Is there a gap in a qutrit chain with the moves 010 ↔ 100 ↔ 112, 011 ↔ 101 and 210 ↔ 222?

Each site of an infinite chain has the states |0⟩, |1⟩, |2⟩, and H = Σhᵢ, where hᵢ acts on 3 consecutive sites as P₁ + P₂ + P₃, with orthogonal projectors on
P₁: |010⟩ − 2|100⟩ + 2|112⟩
P₂: |011⟩ − |101⟩
P₃: |210⟩ − 3|222⟩
Bound Δ, the infimum of the positive spectrum over all finite defects and domain walls between zero-energy states.

All bounds are rounded outwards (lower ones down, upper ones up).

Up to period 3, the repeating patterns on which no term acts are 0, 1, 02, 12, 002, 012, 022 and 122.

On 4 sites, h₁+h₂ splits the strings on which it acts into connected classes. Those with the lowest nonzero levels are:
0010 0100 0112 1000 1012 1120: [[2,−4,4,0,0,0], [−4,10,−8,−4,0,4], [4,−8,17,0,−9,0], [0,−4,0,8,0,−8], [0,0,−9,0,9,0], [0,4,0,−8,0,8]]/18, characteristic polynomial x³(x − 1)(81x² − 162x + 59), eigenvalues 0 (×3), (9 − √22)/9, 1, (9 + √22)/9
0011 0101 1001 1121 (and 1 more with this spectrum): [[9,−9,0,0], [−9,11,−4,4], [0,−4,8,−8], [0,4,−8,8]]/18, characteristic polynomial x²(18x² − 36x + 17), eigenvalues 0 (×2), (6 − √2)/6, (6 + √2)/6
0111 1011 1101: [[1,−1,0], [−1,2,−1], [0,−1,1]]/2, eigenvalues 0, 1/2, 3/2
2102 2210 2222: [[1,0,−3], [0,1,−3], [−3,−3,18]]/10, eigenvalues 0, 1/10, 19/10

On 5 sites, h₁+h₂+h₃ has these lowest classes:
the 14 strings connected to 00110: eigenvalues 0 (×4), 0.0196, 0.323, 0.411, 0.692, …
02102 02210 02222 (and 1 more with this spectrum): [[1,0,−3], [0,1,−3], [−3,−3,18]]/10, eigenvalues 0, 1/10, 19/10
20110 21010 21022 21100 21112 22102 22210 22222: [[45,−45,0,0,0,0,0,0], [−45,64,0,−20,20,0,−27,0], [0,0,9,0,0,0,0,−27], [0,−20,0,40,−40,0,0,0], [0,20,0,−40,40,0,0,0], [0,0,0,0,0,9,0,−27], [0,−27,0,0,0,0,90,−27], [0,0,−27,0,0,−27,−27,243]]/90, eigenvalues 0 (×2), 0.0334, 1/10, 0.735, 0.926, …
21020 22010 22100 22112 22220: [[9,0,0,0,−27], [0,10,−20,20,0], [0,−20,49,−40,−27], [0,20,−40,40,0], [−27,0,−27,0,162]]/90, characteristic polynomial x²(x − 1)(900x² − 1800x + 131), eigenvalues 0 (×2), (30 − √769)/30, 1, (30 + √769)/30
21021 22011 22101 22221: [[1,0,0,−3], [0,5,−5,0], [0,−5,6,−3], [−3,0,−3,18]]/10, characteristic polynomial x(x − 1)(50x² − 100x + 7), eigenvalues 0, (10 − √86)/10, 1, (10 + √86)/10

Lower bounds. Let εₘ be the least nonzero level of m consecutive terms with open ends. Terms more than 2 apart commute, so their products are ≥ 0, and ‖h‖ ≤ 1. Squaring the block and adding its translates, as Knabe did, then gives Δ ≥ (mεₘ − 2²)/(m − 2), which no length below makes positive. A semidefinite program also looks for a γ for which H² − γH splits into positive m-term pieces and positive distant products, so Δ ≥ γ.
m | largest matrix | εₘ ≥ | in the class of | unknowns in the program | γ | seconds
3 | 14 | 0.0196 | 00110 | 27 | fails (≈ −1.1) | 0.04
4 | 35 | 0.00323 | 000110 | 216 | fails (≈ −0.72) | 0.1
5 | 79 | 0.000595 | 0000110 | – | not run | 0.08
6 | 202 | 0.000115 | 00000110 | – | not run | 0.3

Upper bounds. H maps a finite defect in such patterns only to other shapes and positions of it, and any positive level among these is at least Δ (z is the Bloch phase per step, tried at ±1). A search of hundreds of defects for low levels gave these examples:
- …000 22 2020…, …000 210 0202…, …000 201 0202… and …000 2112 2020… form a closed class, which stays in place. On it 90H = [[81,−27,0,0], [−27,49,−20,−40], [0,−20,10,20], [0,−40,20,40]]. Here there are 2 zero modes, and the next level is (15 − √10)/15 ≤ 0.7892.
- …111 0 111… only hops, in steps of 1. On it 2H = 2 − z − z⁻¹. Its rank is 0 at z = 1 but 1 at z = −1. So a band rises continuously from zero, as about 0.50 times the squared change in wave number.

Hence Δ = 0, and no block of any length could give a positive bound.